Band minimum with anisotropic spin–orbit coupling, in a rectangular lattice with plane group pm

A spin-½ particle in the infinite plane has H = p² + 1.5 p₁σy − 0.75 p₂σx + V, where p₁ and p₂ are the components of −i∇ along ∇x and across it (on the side of ∇y), and

V = −0.4 C₁ − 0.2 C₂ − 0.3 C₃
C₁ = cos x
C₂ = sin y
C₃ = cos x cos y

The coordinates are the phases bᵢ·r of the cell's reciprocal basis, so ∇² = ∂x² + 2∂y², with energies in units of ħ²b₁²/2m. Reciprocal vectors G = (h, j) have integer entries, and |G|² = h² + 2j². Bound its least energy E₁ over all Bloch vectors.

Bounds are rounded outwards (lower ones down, upper ones up), and squared distances are rounded up. Percentages come from the printed numbers.

Term by term V ≥ −(0.4×1 + 0.2×1 + 0.3×1) = −0.9, and subdividing the cell proves V ≥ v = −0.761. First bound E₀, the least energy of p² + V, whose eigenfunction is positive and so fully symmetric.

function | t = p² | mean square
f₁ = 1 | 0 | 1
f₂ = cos x | 1 | 1/2
f₃ = cos y | 2 | 1/2
f₄ = sin y | 2 | 1/2
f₅ = cos x cos y | 3 | 1/4
f₆ = cos x sin y | 3 | 1/4
f₇ = cos 2x | 4 | 1/2
f₈ = cos 2x cos y | 6 | 1/4

C₁f₁ = f₂
C₂f₁ = f₄
C₃f₁ = f₅
Vf₁ = −0.4 f₂ − 0.2 f₄ − 0.3 f₅
C₁f₂ = (1/2) f₁ + (1/2) f₇
C₂f₂ = f₆
C₃f₂ = (1/2) f₃ + (1/2) f₈
Vf₂ = −0.2 f₁ − 0.15 f₃ − 0.2 f₆ − 0.2 f₇ − 0.15 f₈

Orthogonal to f₁ and f₂, p² + V ≥ t + v ≥ 2 − 0.761 = 1.239. So E = −0.101 is a lower bound if the Schur complement of p² + V − E on f₁ and f₂ is nonnegative. Each other function lowers that by at most the product of its couplings over t + v − E, which leaves [[a, b], [b, c]], with
a = 0.101 − 0.02/1.34 − 0.0225/2.34 ≥ 0.0764
c = 0.5505 − 0.01125/1.34 − 0.01/2.34 − 0.02/3.34 − 0.005625/5.34 ≥ 0.5307
b = −0.2
As a > 0 and ac ≥ b², E₀ ≥ −0.101. From above, f₁ + u f₂ has energy (−0.4 u + 0.5 u²)/(1 + 0.5 u²), and u = 0.37 gives E₀ ≤ −0.074. More functions give −0.0935 ≤ E₀ ≤ −0.0934.

Without V the least energy is min [p² − 1.5 |p|] = −0.5625, so E₁ ≥ −1.324. Multiplying the minimizing spinor plane wave by that eigenfunction gives E₁ ≤ E₀ − 0.5625 ≤ −0.655. Completing squares, H = (p₁ + 0.75σy)² + (p₂ − 0.375σx)² − 0.703125 + V. A gauge field, even a matrix one, can't bring the kinetic energy below that of the spinor's modulus, so this diamagnetic inequality gives E₁ ≥ E₀ − 0.703125 ≥ −0.797. Or give a share s of p² to the spin terms and the rest to V, and add the two parts' least energies. These rows include the best of s = 0.1, 0.2, …, 0.9:

s | spin part ≥ | lattice part ≥ | E₁ ≥
0.6 | −0.938 | −0.202 | −1.140
0.8 | −0.704 | −0.313 | −1.017

V's symmetries, with the spin turned to match, and time reversal leave 1/4 of the zone, a quadrilateral with corners Γ = (0, 0), X = (1/2, 0), Y = (0, 1/2) and S = (1/2, 1/2). Keep 86 spinor waves, and use H ≥ p² − 1.5 |p| − 0.761 on the rest, with |p| ≥ |G| − max |k|, in a Schur complement at energy 0.8, to get a lower matrix. Cut the domain into cells, and let μ be the lower matrix's least eigenvalue at k, which is at most the lowest band there. For any point c, μ − |k − c|² is concave in k, so its least value at the corners bounds the whole cell. With rounded entries, eight triangles give E₁ ≥ −0.667:

corners | μ there | c | squared distance to c | least difference
Γ, Y, (1/4, 1/4) | −0.616, −0.371, −0.592 | (0.07, 0.13) | 0.039, 0.279, 0.062 | −0.655
Γ, (1/4, 0), (1/8, 1/8) | −0.616, −0.659, −0.631 | (0.21, 0.02) | 0.045, 0.003, 0.030 | −0.662
(1/8, 1/8), (1/4, 0), (1/4, 1/4) | −0.631, −0.659, −0.592 | (0.25, 0.06) | 0.025, 0.008, 0.073 | −0.667
(1/4, 0), (3/8, 1/8), (1/4, 1/8) | −0.659, −0.636, −0.643 | (0.28, 0.03) | 0.003, 0.028, 0.019 | −0.664
(1/4, 0), X, (3/8, 1/8) | −0.659, −0.616, −0.636 | (0.29, 0.03) | 0.004, 0.046, 0.026 | −0.663
(1/4, 1/8), (3/8, 1/8), (1/4, 1/4) | −0.643, −0.636, −0.592 | (0.28, 0.12) | 0.001, 0.010, 0.035 | −0.646
(1/4, 1/4), Y, S | −0.592, −0.371, −0.399 | (1/4, 1/4) | 0, 0.188, 0.188 | −0.592
(1/4, 1/4), X, S | −0.592, −0.616, −0.399 | (0.46, 0.14) | 0.069, 0.041, 0.261 | −0.661

Ritz's value at (1/4, 0) gives E₁ ≤ −0.65874. The slack is the distance to the best upper bound, as a share of E₀ − E₁ ≈ 0.565. Now bisect the worst cell repeatedly, each half keeping its parent's bound if that is better. Here the corner values and distances aren't rounded.

method | E₁ ≥ | slack | time
diamagnetic | −0.797 | 24% | –
sharing, s = 0.8 | −1.017 | 63% | –
two triangles | −0.719 | 11% | 19 ms
eight triangles | −0.6654 | 1.2% | 92 ms
30 triangles | −0.65887 | 0.023% | 0.4 s

So −0.65887 ≤ E₁ ≤ −0.65874. At Γ the band is at least −0.616, so the minimum isn't there. The spin terms gain between 1.00 and 1.01 times what they do without V. At other couplings:

spin–orbit terms times | E₀ − E₁ | without V | a near-best k
0.5 | [0.141, 0.142] | 0.141 | (0.38, 0)
1 | [0.565, 0.566] | 0.563 | (0.25, 0)
1.5 | [1.269, 1.270] | 1.266 | (0.12, 0)